A sum of squares for a multi-spin Ising model in a transverse field on an infinite chain of period three

Each site has a spin ½ with Pauli matrices X, Y, Z, and a string is a product of these. H is the sum of h over all shifts of the site numbers by multiples of 3. Enclose the ground-state energy per cell, e₀, for
  (a) h = −Z₃Z₄Z₅ − Z₂Z₃Z₄ − 2Z₁Z₂Z₃ − X₁ − 5X₂ − 5X₃
  (b) h = 2Z₃Z₄Z₅ + 2Z₂Z₃Z₄ + Z₁Z₂Z₃ − X₁ − X₂ − X₃

Bounds are rounded outwards (lower ones down, upper ones up). Unless stated otherwise, percentages come from the rounded numbers as printed.

(a) Giving each term its own lowest eigenvalue, e₀ ≥ −15. The aim is to write the energy as a constant plus squares A†A, whose means cannot be negative. H is unchanged by shifts. Average the ground state over them, and write ≃ between operators that then have equal means. In A†A, two strings with real coefficients leave a cross term only if they commute, and a relative factor i reverses that. Take
  A₁ = 2 − 4X₅ + 2X₆ − iZ₃Z₄Y₅
    A₁†A₁ = 25 − 16X₅ + 8X₆ − 16X₅X₆ − 8Z₃Z₄Z₅ ≃ 25 − 16X₂ + 8X₃ − 16X₂X₃ − 8Z₃Z₄Z₅
  A₂ = 4 − 4X₄ − Z₁Z₄
    A₂² = 33 − 32X₄ − 8Z₁Z₄ ≃ 33 − 32X₁ − 8Z₁Z₄
  A₃ = 9 − Z₂Z₃Z₄ − 2Z₁Z₂Z₃ − 3X₂ − 6X₃
    A₃² = 131 − 18Z₂Z₃Z₄ − 36Z₁Z₂Z₃ − 54X₂ − 108X₃ + 4Z₁Z₄ + 36X₂X₃
Let W = 9A₁†A₁ + 2A₂² + 4A₃², and compare it with the energy term by term:
operator | coefficient in W | in 72h
Z₃Z₄Z₅ | 9·(−8) = −72 | −72
Z₂Z₃Z₄ | 4·(−18) = −72 | −72
Z₁Z₂Z₃ | 4·(−36) = −144 | −144
X₁ | 2·(−32) = −64 | −72
X₂ | 9·(−16) + 4·(−54) = −360 | −360
X₃ | 9·8 + 4·(−108) = −360 | −360
X₂X₃ | 9·(−16) + 4·36 = 0 | 0
Z₁Z₄ | 2·(−8) + 4·4 = 0 | 0
1 | 9·25 + 2·33 + 4·131 = 815 | 0
So 72h ≃ W − 815 − 8X₁. As ⟨W⟩ ≥ 0 and no string's mean exceeds 1 in size, e₀ ≥ (−815 − 8)/72 = −823/72 ≥ −11.4306.

For an upper bound, take the state (unnormalized, with Z = 1 on ↑), repeated every three sites:
  6|↑↑↑⟩ + 5|↑↑↓⟩ + 5|↑↓↑⟩ + 6|↑↓↓⟩ + 5|↓↑↑⟩ + 6|↓↑↓⟩ + 6|↓↓↑⟩ + 5|↓↓↓⟩ on sites 1, 2 and 3, with ⟨X₁⟩ = ⟨X₂⟩ = ⟨X₃⟩ = 60/61, ⟨Z₁⟩ = ⟨Z₃⟩ = ⟨Z₁Z₂⟩ = ⟨Z₂Z₃⟩ = 0, ⟨Z₁Z₂Z₃⟩ = 11/61
A term's mean is the product of its parts' means in the blocks. This gives ⟨h⟩ = −2·(11/61) − 60/61 − 5·(60/61) − 5·(60/61) = −682/61 ≤ −11.1803.

Hence −11.4306 ≤ e₀ ≤ −11.1803, a gap of 2.2% of the trial energy's depth below the spectrum's mean (at 0). A ring of 12 sites gives −11.281 (uncertified). Of the unrounded lower bound's slack in that ring, in shares rounded to add up, the squares in turn hold 50%, 24%, 24%, and the leftover terms 2%.

(b) Term by term, e₀ ≥ −8. Average as before. Take
  A₁ = 4Z₃Z₄Z₅ + X₅ + iY₂Z₃Z₄ − 2iY₃Z₄Z₅ − iY₄Z₅Z₆ + 4Z₂Z₅
    A₁†A₁ = 39 − 16X₃ − 8Z₃X₄Z₆ + 32Z₂Z₃Z₄ − 4Y₃Z₄Y₅ − 2Y₄Y₅Z₆ + 8X₂Z₃Z₄Z₅ ≃ 39 − 16X₃ − 8Z₃X₄Z₆ + 32Z₂Z₃Z₄ − 4Y₃Z₄Y₅ − 2Y₁Y₂Z₃ + 8X₂Z₃Z₄Z₅
  A₂ = 3 − 3X₂ + 2iY₂Z₃Z₄ − 2Z₂Z₅
    A₂†A₂ = 26 − 18X₂ − 12Z₂Z₅ + 12Z₂Z₃Z₄ − 8X₂Z₃Z₄Z₅
  A₃ = 2 − 3X₄ + iZ₃Y₄Z₅ + 2iY₄Z₅Z₆ − Z₃Z₆
    A₃†A₃ = 19 − 12X₄ + 6Z₃Z₄Z₅ + 12Z₄Z₅Z₆ + 6Z₃X₄Z₆ ≃ 19 − 12X₁ + 6Z₃Z₄Z₅ + 12Z₁Z₂Z₃ + 6Z₃X₄Z₆
  A₄ = 6 + 7Z₃Z₄Z₅ − 2X₅ − 2iY₃Z₄Z₅ − iY₄Z₅Z₆ + 2Z₂Z₅
    A₄†A₄ = 98 + 84Z₃Z₄Z₅ − 24X₅ + 24Z₂Z₅ − 28X₃ − 14Z₃X₄Z₆ + 28Z₂Z₃Z₄ + 8Y₃Z₄Y₅ + 4Y₄Y₅Z₆ ≃ 98 + 84Z₃Z₄Z₅ − 24X₂ + 24Z₂Z₅ − 28X₃ − 14Z₃X₄Z₆ + 28Z₂Z₃Z₄ + 8Y₃Z₄Y₅ + 4Y₁Y₂Z₃
Let W = 2A₁†A₁ + 2A₂†A₂ + 5A₃†A₃ + A₄†A₄:
operator | in W | in 60h
Z₃Z₄Z₅ | 5·6 + 84 = 114 | 120
Z₂Z₃Z₄ | 2·32 + 2·12 + 28 = 116 | 120
Z₁Z₂Z₃ | 5·12 = 60 | 60
X₁ | 5·(−12) = −60 | −60
X₂ | 2·(−18) − 24 = −60 | −60
X₃ | 2·(−16) − 28 = −60 | −60
Z₃X₄Z₆ | 2·(−8) + 5·6 − 14 = 0 | 0
Y₃Z₄Y₅ | 2·(−4) + 8 = 0 | 0
Y₁Y₂Z₃ | 2·(−2) + 4 = 0 | 0
X₂Z₃Z₄Z₅ | 2·8 + 2·(−8) = 0 | 0
Z₂Z₅ | 2·(−12) + 24 = 0 | 0
1 | 2·39 + 2·26 + 5·19 + 98 = 323 | 0
So 60h ≃ W − 323 + 6Z₃Z₄Z₅ + 4Z₂Z₃Z₄. Thus e₀ ≥ (−323 − 6 − 4)/60 = −5.55.

For an upper bound, take these blocks side by side, repeated every three sites:
  |↑⟩ + 7|↓⟩ on site 1, with ⟨X₁⟩ = 7/25, ⟨Z₁⟩ = −24/25
  7|↑⟩ + |↓⟩ on site 2, with ⟨X₂⟩ = 7/25, ⟨Z₂⟩ = 24/25
  7|↑⟩ + |↓⟩ on site 3, with ⟨X₃⟩ = 7/25, ⟨Z₃⟩ = 24/25
This gives ⟨h⟩ = 2·(24/25)·(−24/25)·(24/25) + 2·(24/25)·(24/25)·(−24/25) + (−24/25)·(24/25)·(24/25) − 7/25 − 7/25 − 7/25 ≤ −5.2636.

Hence −5.55 ≤ e₀ ≤ −5.2636, a gap of 5.4% of the trial energy's depth below the spectrum's mean (at 0). A ring of 12 sites gives −5.317. The squares hold 34%, 15%, 28%, 18%, and the leftover terms 5%.